Ising model on the triangles-in-kagome lattice, with J₁, J₁′, Y and h

The infinite triangles-in-kagome lattice has sites (2,0), (0,2), (2,2) of type A and (−1,−1), (2,−1), (1,1), (2,1), (−1,2), (1,2) of type B, repeated with periods (4,0) and (0,4), with metric R² = x² + xy + y². Each site has a spin σ = ±1, and H = Σ J σᵢσⱼ + Σ Y σᵢσⱼσₖσₗ − Σ h σᵢ, counting each pair once, with couplings labelled by symmetry class. Y acts on every image of the rhombus (2,0), (1,1), (2,1), (1,2) (2/3 per site).

class | R² | example | pairs per site
1 | 1 | (2,0) to (1,1), A–B | 4/3
1′ | 1 | (1,1) to (2,1), B–B | 2/3

Bound the ground-state energy per site, E₀, for (J₁, J₁′, Y, h) = (−3, 1, 1, 1), (−4, 4, 1, 1) and (3, 1, 1, 1).

With spatial averages M = ⟨σ⟩, C = ⟨σᵢσⱼ⟩ and U = ⟨σᵢσⱼσₖσₗ⟩, the energy per site is E = (4/3)J₁C₁ + (2/3)J₁′C₁′ + (2/3)YU − (1/3)hM_A − (2/3)hM_B. An inequality that holds in every state of a small cluster can be averaged over all the cluster's symmetry images. That makes it a linear constraint on these moments in any configuration, periodic or not. Below, a, b, c, … are the values on a cluster's sites, in order, and brackets give the classes of their pairs. Each step adds a constraint that the last optimum violates, and minimizes E again. The steps were picked from a wider search, with the final certificate known.

For (−3, 1, 1, 1), E = −(1/3)M_A − (2/3)M_B − 4C₁ + (2/3)C₁′ + (2/3)U. Term by term, E ≥ −19/3 at the moments (M_A, M_B, C₁, C₁′, U) = (1, 1, 1, −1, −1).
On the pair a (1,1), b (2,1) [types BB; in class 1′], L₁ = ⟨(1−a)(1−b)⟩ = 1 − 2M_B + C₁′ ≥ 0. It was −2 at the last optimum; now linear programming gives E ≥ −17/3 at (1, 0, 1, −1, −1).
On (2,0), (1,1) [types AB; in class 1], L₂ = ⟨(1−a)(1+b)⟩ = 1 − M_A + M_B − C₁ ≥ 0. It was −1; now E ≥ −16/3 at (0, 0, 1, −1, −1).
On the equilateral triangle a (2,0), b (1,1), c (2,1) [types ABB; ab, ac in class 1; bc in 1′], ⟨(b+c−a)²⟩ = 3 − 4C₁ + 2C₁′ ≥ 1, as the sum is odd, so L₃ = 1 − 2C₁ + C₁′ ≥ 0. It was −2; now E ≥ −5 at (1, 1, 1, 1, −1).
On the rhombus a (2,0), b (1,1), c (2,1), d (1,2) [types ABBB], add these lines, whose means follow the arrows:
  −(ab + ac) → −2C₁
  −(bd + cd) → −2C₁′
  2abcd → 2U
Over 2⁴ states the least sum is −2, so L₄ = 1 − C₁ − C₁′ + U ≥ 0. It was −2; now E ≥ −11/3 at (1, 1, 1, 1, 1).
The certificate is E + 11/3 = (1/3)L₁ + L₃ + (2/3)L₄ + (1/3)(1 − M_A) + (4/3)(1 − C₁), in which no term is negative. From above, a search of periodic cells suggests σ = +1 everywhere. Per cell 0 of 12 and 0 of 6 pairs are antiparallel, which matches the optimum, so E₀ = −11/3.
Relative to the ordering energy (a uniformly random configuration’s energy minus this one’s), 11/3, the gap went 73%, 55%, 45%, 36%, 0, and dropping one constraint reopens it to 45% (L₃) or 36% (L₄). Dropping just L₁ costs nothing. For general couplings the multipliers are h/3 on L₁, (2J₁′ + 2Y − h)/3 on L₃, 2Y/3 on L₄, h/3 on (1 − M_A) and (2h − 4J₁ − 4J₁′ − 6Y)/3 on (1 − C₁). Varying h alone, the proof holds for 0 ≤ h ≤ 4.

For (−4, 4, 1, 1), E = −(1/3)M_A − (2/3)M_B − (16/3)C₁ + (8/3)C₁′ + (2/3)U. With L₁ to L₄, E ≥ −35/9 at (1, 1/3, 1/3, −1/3, −1).
The certificate is E + 35/9 = (1/3)L₁ + (23/9)L₃ + (2/9)L₄ + (1/3)(1 − M_A) + (4/9)(1 + U). Take σ = −1 only where x + 2y ≡ 1 mod 4 (9-site cell). Per cell 4 of 12 and 4 of 6 pairs are antiparallel, which matches the optimum, so E₀ = −35/9.
Relative to the ordering energy, 35/9, dropping one constraint reopens the gap to 11% (L₁), 123% (L₃) or 11% (L₄). For general couplings the multipliers are h/3 on L₁, (2J₁′ − 4J₁ − h)/9 on L₃, (2h − 4J₁ − 4J₁′)/9 on L₄, h/3 on (1 − M_A) and (4J₁ + 4J₁′ + 6Y − 2h)/9 on (1 + U). Varying h alone, the proof holds for 0 ≤ h ≤ 3. Above 3 the structure is beaten by σ = +1 everywhere, with moments (1, 1, 1, 1, 1).

For (3, 1, 1, 1), E = −(1/3)M_A − (2/3)M_B + 4C₁ + (2/3)C₁′ + (2/3)U. With L₁ to L₄, E ≥ −17/3 at (1, 0, −1, −1, −1).
On the sites of L₂, L₅ = ⟨(1−a)(1−b)⟩ = 1 − M_A − M_B + C₁ ≥ 0. It was −1; now E ≥ −16/3 at (0, 0, −1, −1, −1).
On the sites of L₃, (a+b+c)² ≥ 1 gives L₆ = 1 + 2C₁ + C₁′ ≥ 0. It was −2; now E ≥ −13/3 at (−1, 1, −1, 1, −1).
The certificate is E + 13/3 = (1/6)L₁ + (1/3)L₅ + (1/2)L₆ + (8/3)(1 + C₁) + (2/3)(1 + U). Take σ = −1 on type A and σ = +1 on type B. Per cell 12 of 12 and 0 of 6 pairs are antiparallel, which matches the optimum, so E₀ = −13/3.
Relative to the ordering energy, 13/3, the gap went 31%, 23%, 0, and dropping one constraint reopens it to 15% (L₅) or 23% (L₆). Dropping just L₁ costs nothing. As C₁′ = 1 + L₆ − 2(1 + C₁), and C₁′ ≤ 1 always, any configuration within ε of E₀ has 1 − (3/4)ε ≤ C₁′ ≤ 1.

The searches whose results were kept took 0.4 s.